The 6dσ level of BH⁵⁺ at R = 1.5 bohr

An electron in ℝ³ has H = −½Δ − 5/r_A − 1/r_B in atomic units, with A and B fixed 1.5 apart. In ξ = (r_A+r_B)/1.5 and η = (r_B−r_A)/1.5, 6dσ has axial angular momentum m = 0, 3 nodes in ξ and 2 nodes in η. We enclose the 6dσ eigenvalue E.

Bounds are rounded outwards (lower ones down, upper ones up). Gaps and percentages come from the printed numbers, unless stated otherwise.

At R = 0 the level is the 6d state of charge 6, at −1/2. 4sσ, 5pσ and 6dσ never cross, so at large R they end at −25/32 (n = 4 on A), −1/2 (n = 5 on A) and −25/72 (n = 6 on A), 6dσ with parabolic numbers n₁ = 3, n₂ = 2.

With E = −(8/9)p², 2r_Ar_B(H−E) splits into
X = −∂(ξ²−1)∂ + p²(ξ²−1) − 9ξ on ξ > 1 and Y = −∂(1−η²)∂ + p²(1−η²) − 6η on |η| < 1.
Let α be X's fourth eigenvalue, and β Y's third. Both grow with p, and they cancel at the p of 6dσ. So any p and λ with α ≥ λ ≥ −β prove E ≥ −(8/9)p², and the reverse inequalities prove the reverse.

For a lower bound take p = 1 and λ = 0, and put ν = 9/2p = 9/2 and x = 2(ξ−1). Expand in Laguerre functions, f = e^(−x/2) Σ cₖLₖ(x). X is the diagonal 4(k+1/2) − ν(ν−1) − 9, plus D†D with D = x d/dx + x/2 − 7/2. D†D is a sum of squares that link neighbouring k. Dropping the squares that reach k ≥ 6 can only lower X. It leaves a diagonal tail ≥ 1.25 and this form, exact in the proof and rounded here:
−22.75c₀² − 18.75c₁² − 14.75c₂² − 10.75c₃² − 6.75c₄² − 2.75c₅² + (3.5c₀ + c₁)² + (2.5c₁ + 2c₂)² + (1.5c₂ + 3c₃)² + (0.5c₃ + 4c₄)² + (−0.5c₄ + 5c₅)².
Gaussian elimination, here and below on the exact form, gives the pivots −10.5 (c₀), −10.3 (c₁), −6.08 (c₂), 1.83 (c₃), 7.31 (c₄), 21.4 (c₅). Each negative one counts an eigenvalue under λ, and with 3 negative pivots, α ≥ 0.

On series Σ (2l+1)uₗPₗ(η) of Legendre polynomials, Y has the form Σ [(2l+1)(l²+l−6)uₗ² + 6(l+1)(uₗ−uₗ₊₁)² + (l+1)(l+2)(uₗ−uₗ₊₂)²/(2l+3)]. Dropping the squares that reach l ≥ 4 leaves a tail ≥ 14 and this symmetric 4×4 band matrix:
l | diagonal | to l+1 | to l+2 | pivot
0 | 0.6667 | −6 | −0.6667 | 0.667
1 | 7.2 | −12 | −1.2 | −46.8
2 | 30.67 | −18 | – | 36.9
3 | 61.2 | – | – | 52.9
With one negative pivot, β ≥ 0 and E ≥ −(8/9)(1)² ≥ −0.89.

For an upper bound keep every square, but set the coefficients with k ≥ 6 or l ≥ 4 to zero, which can only raise α and β. At p = 0.765, λ = −7.4 and ν = 100/17, X + 7.4 gives
−28.79c₀² − 25.73c₁² − 22.67c₂² − 19.61c₃² − 16.55c₄² − 13.49c₅² + (4.882c₀ + c₁)² + (3.882c₁ + 2c₂)² + (2.882c₂ + 3c₃)² + (1.882c₃ + 4c₄)² + (0.8824c₄ + 5c₅)² + (−0.1176c₅)²,
with pivots −4.95 (c₀), −4.84 (c₁), 2.09 (c₂), −42.9 (c₃), 1.55 (c₄), −1.04 (c₅), so α < −7.4. Y − 7.4 gives Σ [(2l+1)(l²+l−13.4)uₗ² + 6(l+1)(uₗ−uₗ₊₁)² + 0.585225(l+1)(l+2)(uₗ−uₗ₊₂)²/(2l+3)]:
l | diagonal | to l+1 | to l+2 | pivot
0 | −7.010 | −6 | −0.3902 | −7.01
1 | −15.50 | −12 | −0.7023 | −10.4
2 | −5.607 | −18 | – | 7.55
3 | 34.20 | – | – | −4.98
With 3 negative pivots, β < 7.4 and E < −0.52.

Keeping N Laguerre and L Legendre terms, and tuning p, gives these bounds on E. The spreads are the distances between the two bounds on α, and on β, at the true p.
N | L | α spread | β spread | lower | upper | gap/(−E) | time
0 | 0 | – | – | −1.46 | none | – | 6 ms
5 | 4 | 10 | 0.8 | −0.783 | −0.507 | 52% | 8 ms
6 | 4 | 7 | 0.8 | −0.701 | −0.524 | 33% | 8 ms
8 | 6 | 4 | 0.003 | −0.578 | −0.529 | 9.3% | 7 ms
10 | 6 | 2×10⁻⁷ | 0.003 | −0.52981 | −0.52968 | 0.025% | 8 ms
10 | 8 | 2×10⁻⁷ | 7×10⁻⁷ | −0.529691234 | −0.529691197 | 7.0×10⁻⁶% | 7 ms
The first row, with no squares, solves 14p + 4.5/p − 20.25/p² = 9. With long cuts but one whole group of squares omitted, the bound is −1.03 without D†D (94% too low), −0.822 without 6(1−η) (55% too low) and −0.541 without p²(1−η²) (2.1% too low).

Uncertified, the eigenfunctions of X and Y for 6dσ have ⟨ξ⟩ = 3.356, ⟨ξ²⟩ = 24.44, ⟨η⟩ = −0.283 and ⟨η²⟩ = 0.547. So ⟨1/r_A⟩ = (4/3)(3.356 − 0.283)/(24.44 − 0.547) = 0.171, ⟨1/r_B⟩ = (4/3)(3.356 + 0.283)/(24.44 − 0.547) = 0.203. Their unrounded values give ⟨−½Δ⟩ = 0.531 and, by the virial theorem, dE/dR = −0.00080.

Changing the number of η nodes from 2, cuts that reach a gap of 0.01% before rounding give:
level | ξ, η nodes | p | N | L | E
4sσ | 3, 0 | 1.1 | 6 | 6 | [−0.98660, −0.98655]
5pσ | 3, 1 | 0.88 | 8 | 6 | [−0.69586, −0.69582]
6dσ | 3, 2 | 0.77 | 10 | 7 | [−0.52970, −0.52969]
7fσ | 3, 3 | 0.65 | 14 | 7 | [−0.37704, −0.37702]
8gσ | 3, 4 | 0.56 | 20 | 8 | [−0.28370, −0.28369]